Frustrating spins 1/2 on a polyhedron of 6 triangles and 3 quadrilaterals

All 8 sites have spin s = 1/2. H = Σ J Sᵢ·Sⱼ over 15 bonds:
J = 1 on 1–2, 1–4, 2–3, 3–4, 4–5, 4–6, 4–8, 5–7, 6–7, 7–8
J = x on 1–8, 2–7, 3–5, 5–6, 6–8
As x rises from 0, bound the first point x* at which the ground state's total spin changes.

Bounds are rounded outwards (lower ones down, upper ones up), and the intercepts and slopes of the states' lines are rounded up. Percentages come from the printed bounds.

Write H = A + xB. For x ≤ 0, Lieb–Mattis applies to the sublattices {1,3,5,6,8} and {2,4,7}, of spins 5×1/2 = 5/2 and 3×1/2 = 3/2, so S = 1. Let E be the lowest energy with S = 1, and F that of the other 4 sectors. Certified diagonalization (<0.1 s) gives, at x = 0:
S | multiplets | energy ≥ | slope ⟨B⟩ ≤
0 | 14 | −3.266 | 0.024
1 | 28 | −3.888 | 0.975
2 | 20 | −2.567 | 1.018
3 | 7 | −0.687 | 1.243
4 | 1 | 2.499 | 1.251

Split B into solvable pieces, with S(…) summing spins:
  S₅·S(3,6) ≥ −(1/2)×(1 + 1) = −1; likewise S₈·S(1,6)
  S₂·S₇ ≥ −(1/2)×(1/2 + 1) = −0.75
So B ≥ −2×1 − 0.75 = −2.75. By Weyl, F ≥ −3.266 − 2.75x while E's state at x = 0 gives E ≤ −3.887 + 0.975x, so x* ≥ 0.621/3.725 ≥ 0.166.

E and F are concave, so they lie above their chords and below their states' lines ⟨A⟩ + x⟨B⟩. The spin holds while one of E's lines is under F's chords, and has changed once one of F's lines is under E's chords. A coarse scan first finds the spin changed at x = 0.5, so start there.
x = 0.5: E ≥ −3.464 with line −3.797 + 0.667x, and F ≥ −3.48 (S = 0) with line −2.963 − 1.032x.
  −3.797 + 0.667x minus F's chord is −0.531 at 0 and 0.0165 at 0.5, so x* ≥ 0.5×0.531/0.5475 ≥ 0.4849.
  −2.963 − 1.032x minus E's chord is 0.925 at 0 and −0.015 at 0.5, so x* ≤ 0.5×0.925/0.94 ≤ 0.4921.
x = 0.49: E ≥ −3.4708 with line −3.8025 + 0.6772x, and F ≥ −3.4691 (S = 0) with line −2.9743 − 1.0095x.
  [0, 0.49] is safe: at worst, at 0.49, −3.4706 < −3.4691.
  −3.8025 + 0.6772x minus F's chord is −0.001572 at 0.49 and 0.0161 at 0.5, so x* ≥ 0.49 + 0.01×0.001572/0.017672 ≥ 0.4908.
  −2.9743 − 1.0095x minus E's chord is 0.001845 at 0.49 and −0.01505 at 0.5, so x* ≤ 0.49 + 0.01×0.001845/0.016895 ≤ 0.4911.

So 0.4908 ≤ x* ≤ 0.4911. The width is 0.061% of the lower end, and Weyl's bound reached 34% of that end. To first order in x, S = 0 would cross at (−3.266 + 3.888)/(0.975 − 0.024) ≈ 0.654. Classical spins start to cant near 0.331. Further diagonalization finds a ground state with S = 0 at x = 0.493, 0.5, 1, 1.5, 2, 3, 5 and 10.